Levels of a sum of two powers, bounded by its classical partition function

In the continuum in three dimensions, H = −∇² + V(r) (ħ = 1, mass ½), with V(r) = r^(5/2) + 15r. Bound the lowest level E for ℓ = 0, 1, 2, 3, 6, 9 and 10, from integrals of the Boltzmann factor e^(−tV). Errors, in brackets, are relative to the kinetic energy.

Bounds are rounded outwards (lower ones down, upper ones up). Errors come from the printed numbers, unless stated otherwise.

Dividing out r^ℓ makes each of these levels a ground state in D = 3 + 2ℓ dimensions. There the classical partition function is Z = cJ/t^(D/2), with J = ∫r^(D−1) e^(−tV) dr and c = 2^(1−D)/Γ(D/2). Golden–Thompson gives e^(−tE) ≤ Z for every t (Symanzik's bound). One can instead bound the kinetic energy by the density's entropy (log-Sobolev), and then use Gibbs' variational principle. That raises the bound to E ≥ (D ln(e/2) − ln Z)/t, which is exact for an oscillator. For comparison, Hardy's inequality gives E ≥ min[V + 0.25(D − 2)²/r²]. From above, ψ = e^(−tV/2) has the energy ⟨V⟩ + 0.25t²⟨V′²⟩, where V′ = 15 + 2.5r^(3/2). Integrals are enclosed in interval arithmetic, and errors are measured from the middle of a validated node count's interval.

For ℓ = 0, D = 3, c = 1/(2√π) and 14.641 < E < 14.642, with a kinetic energy near 5.08.
- Hardy's inequality gives the minimum of V + 0.25/r², at r ≈ 0.32, so E ≥ 7.29 (145%).
- Symanzik, at t = 0.37: J ≈ 0.01042 and ln Z ≈ −4.338, so E ≥ 11.72 (58%).
- Log-Sobolev, at t = 0.3: J ≈ 0.01886, so tE is at least about 0.921 + 3.430, and E ≥ 14.50 (2.8%). Numerically, Gibbs' step causes 81% of the unrounded error.
- The trial state, at t = 0.28: ⟨V⟩ ≈ 9.967 and ⟨V′²⟩ ≈ 269.70, so E ≤ 15.26 (12%).

The log-Sobolev bound in the other sectors:
ℓ | c | t | J | ln Z | lower
1 | 1/(12√π) | 0.33 | 0.005591 | −5.472 | 21.23 (1.5%)
2 | 1/(120√π) | 0.36 | 0.0028044 | −7.6606 | 27.246 (0.95%)
3 | 1/(1680√π) | 0.38 | 0.0023025 | −9.7185 | 32.842 (0.66%)
6 | 1/(17297280√π) | 0.41 | 0.0097458 | −15.1824 | 48.256 (0.26%)
9 | 1/(670442572800√π) | 0.43 | 0.22072 | −20.4527 | 62.550 (0.13%)
10 | 1/(28158588057600√π) | 0.44 | 0.67251 | −22.4967 | 67.168 (0.11%)

The other two lower bounds, the trial state's upper bound, and the true level with its uncertified kinetic energy:
ℓ | Hardy | Symanzik | trial state | E between | ⟨T⟩
1 | 15.41 (79%) | 17.10 (56%) | 21.80 (6.0%) | 21.345 and 21.346 | 7.54
2 | 21.98 (55%) | 21.89 (56%) | 27.70 (3.7%) | 27.3391 and 27.3392 | 9.81
3 | 27.8 (43%) | 26.3 (55%) | 33.21 (2.4%) | 32.9210 and 32.9211 | 12.0
6 | 43.7 (25%) | 38.3 (55%) | 48.47 (0.91%) | 48.3037 and 48.3038 | 18.2
9 | 58.2 (18%) | 49.4 (54%) | 62.69 (0.44%) | 62.5824 and 62.5825 | 24.2
10 | 62.8 (17%) | 53.0 (54%) | 67.290 (0.36%) | 67.1962 and 67.1963 | 26.2

Hardy beats Symanzik for ℓ = 2, 3, 6, 9 and 10, but never beats log-Sobolev here.